Proving Temple's hypothesis for ¹Σg⁺, ³Σu⁺ and ¹Σu⁺ in two electrons on three charges 2/3 (line, R = 4 bohr)

Two electrons move in the continuum around fixed point charges: X(1), X(2) and X(3) lie on a line in that order, with spacing R, where R = 4. In atomic units Ĥ = h₁ + h₂ + 1/r₁₂, with h = −∇²/2 − (2/3)/r_X(1) − (2/3)/r_X(2) − (2/3)/r_X(3). Energies omit the Coulomb energy among the centres, 2·(4/9)/4 + (4/9)/8 ≈ 0.278. The point group is D∞h, of whose rotations about the z axis only multiples of 45° are used to sort the states. In each of the sectors ¹Σg⁺ (totally symmetric), ³Σu⁺ (transforming like z) and ¹Σu⁺, the levels are E₀ ≤ E₁ ≤ …, with each multiplet counted once. How much repulsion must a bound on E₁ keep for Temple's inequality to bound E₀?

Bounds are rounded outwards (lower ones and ρ down, upper ones up). Gaps and widths come from the printed numbers, and the gaps are rounded up.

For a normalized ψ of K symmetrized correlated Gaussians, λ = ⟨Ĥ⟩ is an upper bound and r = (Ĥ − λ)ψ is the residual. If λ < ρ ≤ E₁, then (Ĥ − E₀)(Ĥ − ρ) ≥ 0, which gives Temple's E₀ ≥ λ − ‖r‖²/(ρ − λ). Even with half its kinetic energy, h is certified to stay above −0.83. So with T the electrons' kinetic energy and any s > 0, Ĥ + c ≥ (T + s)/2 for c = 1.66 + s/2. Dividing the product by Ĥ + c discounts the residual's short wavelengths, and gives the weighted bound E₀ ≥ λ − μ(ρ + c)/(ρ − λ) for a certified μ ≥ 2⟨r|(T + s)⁻¹|r⟩. Both norms are rounded up far enough to cover the rounding of λ.

The states of h below −0.092 are counted by the eigenvalues above 1 of its Birman–Schwinger kernel. Expanding that in 1518 Sturmians, with a bound on the rest, shows that eigenvalue number 32 is at most 0.965, so there are only 31: 6×σg + 5×σu + 4×πu + 2×πg + 2×δg + δu + φu. Gaussian orbitals |i⟩ approximate those, and 2×πu + 2×σg + πg + 2×σu + δg more allow for correlation. Bounds on their residuals prove h ≥ Σ eᵢ|i⟩⟨i| − 0.092(1 − P), where P projects on all 43. These are the main ones used below, with their radius about the centre of charge, their mean inverse distance from each kind of centre (which shows where they sit) and their e:

orbital | √⟨r²⟩ | ⟨1/r_X(1)⟩ | ⟨1/r_X(2)⟩ | e
1σg | 2.78 | 0.29 | 0.61 | −0.5709
1σu | 4.29 | 0.42 | 0.27 | −0.4677
2σg | 4.41 | 0.39 | 0.40 | −0.3862
3σg | 6.4 | 0.18 | 0.21 | −0.2301
2σu | 8.1 | 0.18 | 0.17 | −0.1962
3σu | 7.1 | 0.21 | 0.18 | −0.1587
4σu | 14 | 0.10 | 0.10 | −0.1116
5σu | 14 | 0.11 | 0.10 | −0.0960

Without repulsion a configuration has its bare energy, the sum of its e. A state with an electron outside P is only known to lie above −0.5709 − 0.092 = −0.6629, a ceiling on every bound from these orbitals. Bazley's projection restores part of the repulsion: by Cauchy–Schwarz, 1/r₁₂ is at least the operator that is (Q r₁₂ Q)⁻¹ on a set Q of configurations and 0 elsewhere, so that replacement lowers every level. A bound is set either by an eigenvalue of the matrix inside Q or by something left outside. Q starts from the lowest two configurations. Each later step adds the lowest one outside if that holds the bound down, and otherwise the one that gains most at that step. The first few give a certificate: with their bare energies D on a diagonal and a rounded matrix M ≥ Q r₁₂ Q, completing squares in D + M⁻¹ − x leaves as many negative ones as there are eigenvalues below x. That is done with the exact M⁻¹ and shown rounded, without terms under 0.0005, and rounding M and x can leave it a little below the table's row for the same configurations. The conclusions use each table's last row, and not these short certificates. Each table also shows how far below λ the two bounds on E₀ fall with that ρ, rounded up.

¹Σg⁺ has 8·9/2 (σg⊗σg) + 7·8/2 (σu⊗σu) + 6·7/2 (πu⊗πu) + 3·4/2 (πg⊗πg) + 3·4/2 (δg⊗δg) + 1·2/2 (δu⊗δu) + 1·2/2 (φu⊗φu) = 99 configurations. With K = 256 (29 s), λ = −0.87136930, ‖r‖² = 0.00109, s = 0.5, c = 1.91 and μ = 1.78×10⁻⁷.

added to Q | its bare energy | ρ set by | ρ | ρ − λ | Temple gap | weighted gap
nothing |  | 1σg 2σg | −0.958 | −0.08663070 | no bound | no bound
(1σg)² | −0.5709 − 0.5709 = −1.1418 | (1σu)² | −0.936 | −0.06463070 | no bound | no bound
1σg 2σg | −0.5709 − 0.3862 = −0.9571 | Q's matrix | −0.871 | 0.00036930 | 2.96 | 0.00050080
(1σu)² | −0.4677 − 0.4677 = −0.9354 | 1σg 3σg | −0.801 | 0.07036930 | 0.0155 | 0.00000281
1σg 3σg | −0.5709 − 0.2301 = −0.8010 | (2σg)² | −0.773 | 0.09836930 | 0.0111 | 0.00000206
(2σg)² | −0.3862 − 0.3862 = −0.7724 | Q's matrix | −0.745 | 0.12636930 | 0.00863 | 0.00000165
1σu 2σu | −0.4677 − 0.1962 = −0.6639 | Q's matrix | −0.743 | 0.12836930 | 0.00850 | 0.00000162
all 99 |  | Q's matrix | −0.736 | 0.13536930 | 0.00806 | 0.00000155

In this order it takes two configurations to lift ρ above λ. For the first three, with x = −0.74:

rows of M | rows of M⁻¹, to four decimals | diagonal of D + M⁻¹ − x
3.53  −1.08  0.90 | 0.3106  0.0626  −0.0321 | −0.0912
−1.08  4.47  −1.73 | 0.0626  0.2685  0.0766 | 0.0514
0.90  −1.73  5.33 | −0.0321  0.0766  0.2179 | 0.0225

The quadratic form is about −0.0912(v₁ − 0.687v₂ + 0.352v₃)² + 0.0944(v₂ + 0.577v₃)² + 0.0023v₃². Outside Q nothing is below 1σg 3σg at −0.8010, so E₁ ≥ −0.801.

³Σu⁺ has 8·7 (σg⊗σu) + 6·3 (πu⊗πg) + 3·1 (δg⊗δu) = 77 configurations. With K = 256 (30 s), λ = −0.855453826, ‖r‖² = 0.000969, s = 0.5, c = 1.91 and μ = 1.05×10⁻⁷.

added to Q | its bare energy | ρ set by | ρ | ρ − λ | Temple gap | weighted gap
nothing |  | 1σu 2σg | −0.854 | 0.001453826 | 0.667 | 0.000076268
1σg 1σu | −0.5709 − 0.4677 = −1.0386 | 1σu 2σg | −0.854 | 0.001453826 | 0.667 | 0.000076268
1σu 2σg | −0.4677 − 0.3862 = −0.8539 | 1σg 2σu | −0.768 | 0.087453826 | 0.0111 | 0.000001372
1σg 2σu | −0.5709 − 0.1962 = −0.7671 | 1σg 3σu | −0.730 | 0.125453826 | 0.00773 | 0.000000988
1σg 3σu | −0.5709 − 0.1587 = −0.7296 | 1σu 3σg | −0.698 | 0.157453826 | 0.00616 | 0.000000809
1σu 3σg | −0.4677 − 0.2301 = −0.6978 | Q's matrix | −0.692 | 0.163453826 | 0.00593 | 0.000000783
2σg 2σu | −0.3862 − 0.1962 = −0.5824 | Q's matrix | −0.689 | 0.166453826 | 0.00583 | 0.000000771
all 77 |  | Q's matrix | −0.682 | 0.173453826 | 0.00559 | 0.000000744

Dropping the repulsion already gives ρ > λ. For the first three, with x = −0.693:

rows of M | rows of M⁻¹, to four decimals | diagonal of D + M⁻¹ − x
5.61  −1.63  −0.73 | 0.1928  0.0431  0.0156 | −0.1528
−1.63  7.15  0.39 | 0.0431  0.1499  −0.0034 | −0.0110
−0.73  0.39  7.96 | 0.0156  −0.0034  0.1272 | 0.0531

The quadratic form is about −0.153(v₁ − 0.282v₂ − 0.102v₃)² + 0.0547(v₃ + 0.018v₂)² + 0.0011v₂². Outside Q nothing is below 1σg 3σu at −0.7296, so E₁ ≥ −0.7296.

¹Σu⁺ has 8·7 (σg⊗σu) + 6·3 (πu⊗πg) + 3·1 (δg⊗δu) = 77 configurations. With K = 256 (28 s), λ = −0.76982932, ‖r‖² = 0.00119, s = 0.5, c = 1.91 and μ = 3.94×10⁻⁷.

added to Q | its bare energy | ρ set by | ρ | ρ − λ | Temple gap | weighted gap
nothing |  | 1σu 2σg | −0.854 | −0.08417068 | no bound | no bound
1σg 1σu | −0.5709 − 0.4677 = −1.0386 | Q's matrix | −0.776 | −0.00617068 | no bound | no bound
1σu 2σg | −0.4677 − 0.3862 = −0.8539 | 1σg 2σu | −0.768 | 0.00182932 | 0.651 | 0.00024597
1σg 2σu | −0.5709 − 0.1962 = −0.7671 | 1σg 3σu | −0.730 | 0.03982932 | 0.0299 | 0.00001168
1σg 3σu | −0.5709 − 0.1587 = −0.7296 | 1σu 3σg | −0.698 | 0.07182932 | 0.0166 | 0.00000665
1σu 3σg | −0.4677 − 0.2301 = −0.6978 | 1σg 4σu | −0.683 | 0.08682932 | 0.0138 | 0.00000557
1σg 4σu | −0.5709 − 0.1116 = −0.6825 | 1σg 5σu | −0.667 | 0.10282932 | 0.0116 | 0.00000477
all 77 |  | ceiling | −0.663 | 0.10682932 | 0.0112 | 0.00000460

In this order it takes two configurations to lift ρ above λ. For the first three, with x = −0.629:

rows of M | rows of M⁻¹, to four decimals | diagonal of D + M⁻¹ − x
3.80  −0.82  −0.97 | 0.2835  0.0581  0.0304 | −0.1261
−0.82  3.68  0.61 | 0.0581  0.2872  −0.0151 | 0.0623
−0.97  0.61  7.88 | 0.0304  −0.0151  0.1318 | −0.0063

The quadratic form is about −0.126(v₁ − 0.461v₂ − 0.241v₃)² + 0.0891(v₂ − 0.012v₃)² + 0.0010v₃². Outside Q nothing is below 1σg 3σu at −0.7296, so E₁ ≥ −0.7296.

Below, E₀ is enclosed by λ and the smallest gap. Separate Ritz calculations bound E₁ from above. The width of E₀'s enclosure is given relative to the ionization energy (the ion's ground energy, from a separate trial function, less this level's upper bound: −0.571 + 0.871 = 0.300 for ¹Σg⁺, −0.571 + 0.855 = 0.284 for ³Σu⁺, −0.571 + 0.769 = 0.198 for ¹Σu⁺).

sector | leading configurations of E₀ → E₁ (uncertified) | E₀ | width | E₁ | E₁ − E₀
¹Σg⁺ | (1σg)² (61%) → (1σu)² (40%) | [−0.87137085, −0.87136930] | 0.00052% | [−0.736, −0.731] | [0.135, 0.141]
³Σu⁺ | 1σg 1σu (90%) → 1σu 2σg (86%) | [−0.855454570, −0.855453826] | 0.00026% | [−0.682, −0.679] | [0.173, 0.177]
¹Σu⁺ | 1σg 1σu (80%) → not identified | [−0.76983392, −0.76982932] | 0.0023% | [−0.663, −0.639] | [0.106, 0.131]

The second Ritz value of ψ's Gaussians, −0.637 in ¹Σu⁺, is above E₁ and would be a false ρ. The lowest triplet is ³Σu⁺, as the same methods give ³Σg⁺ ≥ −0.7482, ³Πu ≥ −0.6758 and at least −0.6629 in every other sector.